Bounding an observable with 2-RDM conditions: 4 electrons in 5 orbitals of Al₃⁺ as a chain with spacing 2.55 Å and an angle of 65°

Al₃⁺, as a chain with spacing 2.55 Å and an angle of 65°. We keep 4 electrons in 5 atom-centred combinations of RHF/def2-SVP orbitals, and freeze the other 34. They are 1 = sp(Al2→Al3), 2 = sp(Al3→Al2), 3 = s(Al3), 4 = p(Al2), 5 = p(Al3).

H = Σ h_pq E_pq + ½ Σ (pq|rs)(E_pq E_rs − δ_qr E_ps), where E_pq = a_p†a_q + b_p†b_q, and a and b annihilate up and down electrons. Our bounds are for this finite model, defined by these rounded integrals, with h_pq = h_qp, (pq|rs) = (qp|rs) = (rs|pq) and all others zero. All energies are in millihartree.
h11 = −1201, h22 = −1209, h33 = −1376, h44 = −988, h55 = −1144, h12 = −187, h13 = −62, h23 = −153, h45 = −51
(11|11) = 409, (11|22) = 243, (11|33) = 201, (11|44) = 308, (11|55) = 199, (22|22) = 347, (22|33) = 314, (22|44) = 193, (22|55) = 293, (33|33) = 349, (33|44) = 170, (33|55) = 314, (44|44) = 323, (44|55) = 171, (55|55) = 322
(12|12) = 12, (13|13) = 5, (14|14) = 43, (15|15) = 1, (23|23) = 55, (24|24) = 3, (25|25) = 21, (34|34) = 2, (35|35) = 64, (45|45) = 2
(11|12) = 30, (11|13) = −12, (11|23) = 43, (11|45) = 4, (22|12) = 13, (22|13) = 10, (22|23) = 36, (22|45) = 3, (33|12) = −5, (33|13) = 9, (33|23) = 1, (33|45) = −2, (44|12) = 17, (44|13) = −11, (44|23) = 30, (55|12) = 1, (55|13) = 6, (55|23) = 17, (55|45) = 1
(12|23) = 18, (12|45) = 3, (13|23) = −7, (14|15) = 3, (14|24) = 6, (14|25) = 8, (14|34) = −4, (14|35) = 10, (15|24) = 1, (15|35) = 1, (23|45) = 5, (24|25) = 4, (24|35) = 7, (25|34) = 1, (25|35) = 12, (34|35) = −3

We want two-sided bounds on A = n4, the number of electrons in p(Al2), in the lowest singlet. Which conditions matter for it? The variational 2-RDM (two-electron reduced density matrix) lower bound, or bootstrap, is a semidefinite program. Its unknowns are the one- and two-body moments (expectation values), and it minimizes ⟨H⟩ under conditions that the true state meets. The moments that it finds, the minimizer, need not be those of any state. They can be taken real, and averaged over spin rotations and the changes of orbitals' signs that leave H unchanged. We start with the sum rules ⟨N⟩ = 4, ⟨E_pq N⟩ = 4⟨E_pq⟩ and ⟨S²⟩ = 0, and with ⟨O†O⟩ ≥ 0 for every O that removes two electrons (the P condition), adds two (Q) or moves one (G). To bound A, we minimize ⟨A⟩ or ⟨−A⟩ instead, with the ceiling ⟨H⟩ ≤ −3894.58, which is just above the energy of the trial state. At each step we try further conditions, going on to larger ones, up to a limit, if none gains much. We shortlist them by their results, and from that list keep the cheapest that narrows the range at least half as much as the best. Tables also give the gain in the energy bound.

For orbital 1, say, α1 = a1†a1, β1 = b1†b1, α1′ = 1 − α1, n1 = E11, m1 = 2 − n1, q1 = n1 − 1, S1 is its spin, and z1 projects on zero occupation. A configuration lists the number of electrons in each orbital. We compare with a trial state, here the lowest singlet eigenvector, at −3894.588. Its main configurations, with their weights rounded down, are 11200 52.6%, 20200 34.1%, 02200 9.5%, 11002 1.1%, 20002 0.69%, 00220 0.61%. Numbers are computed in floating point unless they are called proved. Proved bounds are rounded outwards. Unproved energies and gains can be off by 1 in their last digit, as we round them so that they add up. Working uses the printed numbers, an expectation value given without working uses the unrounded moments, and a 0 may be a small number rounded.

The trial state has ⟨A⟩ = 0.0176. Adding λA to H, made Hermitian, would change its energy by λ⟨A⟩ − ½χλ² to second order, with χ = 0.197 per hartree. So actual states with a small extra energy g can shift ⟨A⟩ by about √(2χg). P, Q and G bound the energy by −3896.381, which is g = 1.801 below the ceiling, and that suggests a range of ±0.0266. Diagonalizing H + λA for all λ shows that actual singlet states within that g shift it by −0.0162 and +0.0381 at most.

Step 1. The range is 0.0039 to 0.0662, a width of 0.0623. We always look at the end that is further from the trial state's value. Here that is the upper end, the minimizer of ⟨−A⟩. We show a few of the moments, rounded, in units of 10⁻⁴. We mostly pick ones that differ a lot from the trial state's, or that A or a test below depends on.
moment | meaning | trial state | minimizer
n4 | electrons in p(Al2) | 176 | 662
z3 | s(Al3) empty | 239 | 297
m3n5 | holes in s(Al3) times electrons in p(Al3) | 846 | 1081
q2n5 | excess electrons in sp(Al3→Al2) times electrons in p(Al3) | −139 | −282
S4·S5 | spin correlation of p(Al2) and p(Al3) | −12 | −104
E23 | an electron from s(Al3) to sp(Al3→Al2) | 286 | 430
E54m3 | an electron from p(Al2) to p(Al3), times holes in s(Al3) | 53 | 232
Against the trial state, the minimizer changes the terms of H that move no electrons by +4.80. Among the others, it saves most on moving an electron from s(Al3) to sp(Al3→Al2) (−3.19), then an electron from p(Al2) to p(Al3) (−2.70), then a pair from sp(Al2→Al3) to p(Al2) (−2.52).

In the first two steps we search separately for broken equations ⟨[H, E_pq]⟩ = 0, and may reserve a numbered test for one of them, even if other kinds of test promise more. To find the other numbered tests, we scan thousands of simple inequalities at the minimizer, and pick a few that it breaks, favouring short ones with a large estimated gain.

(1) An eigenstate's energy doesn't change to first order when p(Al2) is rotated into p(Al3), so ⟨[H, E54]⟩ = 0. We write out the commutator's largest terms, with the moments as plain numbers, and add the others last.
⟨[H, E54]⟩ = ⟨−144 E54m3 − 148 n4E54 + 48.5 n5 − 48.5 n4 − 42 E41E51 + 100 E54q2 + 61 E54 + …⟩ = −144(0.0232) − 148(0.0225) + 48.5(0.0672) − 48.5(0.0662) − 42(−0.0762) + 100(−0.0252) + 61(0.0362) + 1.39 ≈ −2.34, which is impossible.

Erdahl's T2 condition is ⟨O†O + OO†⟩ ≥ 0 for any sum O of products of a creator followed by two annihilators. The three-body terms cancel.
(2) This tests the amplitude for moving an electron from s(Al3) to sp(Al3→Al2) with the T2 operators u = b3†a1a3, v = b3†a1a2 and w = b1†a1a3, writing (u,v) for ⟨u†v + vu†⟩.
(u,u) = ⟨α1α3β3′ + α1′α3′β3⟩ = ⟨α3′ − α1α3′ + α1β3′ − α3′β3′⟩ = 379 − 211 + 180 − 297 = 51
(v,v) = ⟨α1α2β3′ + α1′α2′β3⟩ = ⟨1 − α1 − α2 − β3′ + α1α2 + α1β3′ + α2β3′⟩ = 10000 − 6094 − 3618 − 379 + 28 + 180 + 173 = 290
(w,w) = ⟨α1β1′α3 + α1′β1α3′⟩ = ⟨α1 − α1β1 − α1α3′ + β1α3′⟩ = 6094 − 3383 − 211 + 180 = 2680
(u,v) = ⟨−a2†a3 + a2†a3α1 + a2†a3β3′⟩ = −215 + 80 + 3 = −132
(u,w) = ⟨−b1†b3α1 + b1†b3α3′⟩ = −69 + 78 = 9
(v,w) = ⟨−a2†b1†b3a3⟩ = −418
For O = 11u + 6v + w, (O,O) = 121(51) + 36(290) + 2680 + 132(−132) + 22(9) + 12(−418) = −2951, which is impossible. The trial state gives 2391.

T1 is like T2, but for products of three annihilators.
(3) This tests the amplitude for moving two electrons from s(Al3) to sp(Al2→Al3) and sp(Al3→Al2) with the T1 operators u = a2b3a5, v = a3b3a5 and w = b1a2a5.
(u,u) = ⟨α2β3α5 + α2′β3′α5′⟩ = ⟨β3′ − α2β3′ + α2α5 − β3′α5⟩ = 379 − 173 + 100 − 276 = 30
(v,v) = ⟨α3β3α5 + α3′β3′α5′⟩ = ⟨α5 + α3′β3′ − α3′α5 − β3′α5⟩ = 336 + 297 − 265 − 276 = 92
(w,w) = ⟨β1α2α5 + β1′α2′α5′⟩ = ⟨1 − β1 − α2 − α5 + β1α2 + β1α5 + α2α5⟩ = 10000 − 6094 − 3618 − 336 + 2675 + 194 + 100 = 2921
(u,v) = ⟨−a2†a3β3′ + a2†a3α5⟩ = −3 + 41 = 38
(u,w) = ⟨b1†b3 − b1†b3α2 − b1†b3α5⟩ = 91 − (−8) − 54 = 45
(v,w) = ⟨−a2†b1†b3a3⟩ = −418
For O = 6u − 6v − w, (O,O) = 36(30) + 36(92) + 2921 − 72(38) − 12(45) + 12(−418) = −979, which is impossible. The trial state gives 730.

T2′ extends T2 by letting each of its two squares add its own single annihilators, on any of the same orbitals, to O. Braces limit O to some orbitals. Three sets in braces give the orbitals for each of O's three factors. We can ask that a few orbitals have a positive reduced density matrix, with only the electron numbers and spins that the other orbitals can complete. Its higher moments are new unknowns, shared with any other condition on those orbitals. A triangle inequality says that the probabilities of an occupation pattern on three spin orbitals and of its opposite have a nonnegative sum. The Brillouin conditions are ⟨[H, E_pq]⟩ = 0, which holds in any eigenstate.
A condition's cost is its number of Lagrange multipliers: one for an equation or inequality, and r(r + 1)/2 for each spin block with r rows, which makes 1000 for P, Q and G.
To search for good orbitals for a type of condition, we estimate the gains of many choices for the end that we look at, solve with up to three of the most promising, and list the best for that end. Other candidates may just take the orbitals of a numbered test. In all we solve with 15 conditions, and list 10.
condition | cost | energy gain | least ⟨A⟩ | greatest ⟨A⟩ | width
(1) alone | 1 | 0.000 | 0.0040 | 0.0643 | 0.0603
(3) alone | 1 | 0.145 | 0.0044 | 0.0653 | 0.0609
(2) with any coefficients | 6 | 0.052 | 0.0043 | 0.0652 | 0.0609
Brillouin conditions | 10 | 0.000 | 0.0040 | 0.0643 | 0.0603
T1 on {5}{1,3}{2,3} | 34 | 0.408 | 0.0051 | 0.0633 | 0.0582
T1 on {2,3,5} | 37 | 0.127 | 0.0046 | 0.0660 | 0.0614
T2 on {1,2} | 39 | 0.018 | 0.0041 | 0.0662 | 0.0621
density matrix of {1,2,3} | 91 | 1.156 | 0.0079 | 0.0433 | 0.0354
T2′ on {1,2,3}†{1}{2,3} | 192 | 0.177 | 0.0044 | 0.0622 | 0.0578
all triangle inequalities | 240 | 0.000 | 0.0040 | 0.0662 | 0.0622
The Brillouin conditions close 0% of the energy gap, and 3% of the range. We keep the density matrix of {1,2,3}.

Step 2. We look at the upper end, the minimizer of ⟨−A⟩.
moment | meaning | trial state | minimizer
n4 | electrons in p(Al2) | 176 | 433
m3n5 | holes in s(Al3) times electrons in p(Al3) | 846 | 983
q1n4 | excess electrons in sp(Al2→Al3) times electrons in p(Al2) | −159 | −388
E23 | an electron from s(Al3) to sp(Al3→Al2) | 286 | 375
E23n5 | an electron from s(Al3) to sp(Al3→Al2), times electrons in p(Al3) | 64 | 132

(4) This tests the amplitude for moving two electrons from s(Al3) to sp(Al2→Al3) and sp(Al3→Al2) with the T1 operators u = a3b3a5, v = b2a3a5 and w = a1b2a5.
(u,u) = ⟨α3β3α5 + α3′β3′α5′⟩ = ⟨α5 + α3′β3′ − α3′α5 − β3′α5⟩ = 47
(v,v) = ⟨β2α3α5 + β2′α3′α5′⟩ = ⟨α3′ − β2α3′ + β2α5 − α3′α5⟩ = 31
(w,w) = ⟨α1β2α5 + α1′β2′α5′⟩ = ⟨1 − α1 − β2 − α5 + α1β2 + α1α5 + β2α5⟩ = 2811
(u,v) = ⟨b2†b3α3′ − b2†b3α5⟩ = −16
(u,w) = ⟨a1†b2†b3a3⟩ = 347
(v,w) = ⟨a1†a3 − a1†a3β2 − a1†a3α5⟩ = 66
For O = 7u + 4v − w, (O,O) = 49(47) + 16(31) + 2811 + 56(−16) − 14(347) − 8(66) = −672, which is impossible. The trial state gives 458.

The stability condition is ⟨[O†, [H, O]]⟩ ≥ 0 for every combination O of the E_pq, which keeps N and S and so can't lower the energy.
We solve with 15 conditions, and list 9.
condition | cost | energy gain | least ⟨A⟩ | greatest ⟨A⟩ | width
(4) alone | 1 | 0.047 | 0.0082 | 0.0427 | 0.0345
Brillouin conditions | 10 | 0.000 | 0.0080 | 0.0426 | 0.0346
T2 on {1,2} | 39 | 0.000 | 0.0079 | 0.0433 | 0.0354
density matrix of {1,2,4} | 91 | 0.196 | 0.0087 | 0.0401 | 0.0314
(4) for every choice of orbitals | 120 | 0.047 | 0.0082 | 0.0427 | 0.0345
density matrices of {1,2,4} and {3,4,5} | 182 | 0.232 | 0.0089 | 0.0377 | 0.0288
T1 on {1,2,3,5} | 220 | 0.143 | 0.0088 | 0.0400 | 0.0312
all triangle inequalities | 240 | 0.000 | 0.0079 | 0.0433 | 0.0354
stability condition | 325 | 0.000 | 0.0079 | 0.0433 | 0.0354
We keep the density matrix of {1,2,4}.

Step 3. We look at the upper end, the minimizer of ⟨−A⟩.
moment | meaning | trial state | minimizer
n4 | electrons in p(Al2) | 176 | 401
m3n5 | holes in s(Al3) times electrons in p(Al3) | 846 | 995
n4n5 | electrons in p(Al2) times electrons in p(Al3) | 37 | 149
S4·S5 | spin correlation of p(Al2) and p(Al3) | −12 | −51
E23 | an electron from s(Al3) to sp(Al3→Al2) | 286 | 364

(5) This tests the amplitude for moving two electrons from s(Al3) and p(Al3) to sp(Al3→Al2) and p(Al2) with the T2 operators u = b4†a3a5, v = b4†a2a4 and w = b5†a1a5.
(u,u) = ⟨α3β4′α5 + α3′β4α5′⟩ = ⟨α5 + α3′β4 − α3′α5 − β4α5⟩ = 288 + 20 − 244 − 54 = 10
(v,v) = ⟨α2α4β4′ + α2′α4′β4⟩ = ⟨β4 + α2α4 − α2β4 − α4β4⟩ = 200 + 13 − 12 − 143 = 58
(w,w) = ⟨α1α5β5′ + α1′α5′β5⟩ = ⟨β5 + α1α5 − α1β5 − α5β5⟩ = 288 + 139 − 157 − 239 = 31
(u,v) = ⟨a2†a4†a5a3⟩ = 24
(u,w) = ⟨−a1†b4†b5a3⟩ = −18
(v,w) = 0
For O = 2u − v + w, (O,O) = 4(10) + 58 + 31 − 4(24) + 4(−18) − 2(0) = −39, which is impossible. The trial state gives 25.

(6) This tests the amplitude for moving two electrons from s(Al3) and p(Al3) to sp(Al2→Al3) and p(Al2) with the T1 operators u = a2a3b5, v = a1a2b4 and w = a3b3a4.
(u,u) = ⟨α2α3β5 + α2′α3′β5′⟩ = ⟨α3′ − α2α3′ + α2β5 − α3′β5⟩ = 12
(v,v) = ⟨α1α2β4 + α1′α2′β4′⟩ = ⟨1 − α1 − α2 − β4 + α1α2 + α1β4 + α2β4⟩ = 38
(w,w) = ⟨α3β3α4 + α3′β3′α4′⟩ = ⟨α4 + α3′β3′ − α3′α4 − β3′α4⟩ = 390
(u,v) = ⟨−a1†b4†b5a3⟩ = −18
(u,w) = ⟨a2†b5†b3a4⟩ = 51
(v,w) = 0
For O = 8u + 4v − w, (O,O) = 64(12) + 16(38) + 390 + 64(−18) − 16(51) − 8(0) = −202, which is impossible. The trial state gives 466.

Doublet or quartet limits O to that spin.
We solve with 24 conditions, and list 10. From a long list like this one we also drop some at random, but never the best of all for that end.
condition | cost | energy gain | least ⟨A⟩ | greatest ⟨A⟩ | width
(6) alone | 1 | 0.000 | 0.0087 | 0.0399 | 0.0312
(5) alone | 1 | 0.000 | 0.0087 | 0.0389 | 0.0302
(6) with any coefficients | 6 | 0.000 | 0.0087 | 0.0399 | 0.0312
Brillouin conditions | 10 | 0.000 | 0.0089 | 0.0393 | 0.0304
T2 on {4}†{4,5}{1,2,3} | 99 | 0.027 | 0.0088 | 0.0379 | 0.0291
T1 on {1,2,3,5} | 220 | 0.091 | 0.0096 | 0.0370 | 0.0274
T2 on {4,5}†{4,5}{1,2,3} | 378 | 0.072 | 0.0091 | 0.0363 | 0.0272
quartet T2 on {1,3,4}†{1,3,4,5}{2,3,4,5} | 465 | 0.094 | 0.0092 | 0.0350 | 0.0258
all of T1 | 875 | 0.312 | 0.0118 | 0.0272 | 0.0154
doublet T2 on {1,3,4,5}†{3,5}{2,3,4} | 990 | 0.021 | 0.0089 | 0.0385 | 0.0296
We keep all of T1.

For comparison, we add whole conditions to P, Q and G in place of ours.
condition | cost | energy gap | width | width with the Brillouin conditions too
all of T1 | 875 | 0.252 | 0.0227 | 0.0223
all of T2′ | 10455 | 0.007 | 0.0049 | 0.0048

For the conditions that we kept, the Lagrange multipliers write A and −A as constants plus terms with nonnegative expectation values (sum-of-squares certificates, too long to print). Rounding them and the trial state, checking in exact arithmetic and rounding the result outwards proves 0.0118 ≤ ⟨A⟩ ≤ 0.0272.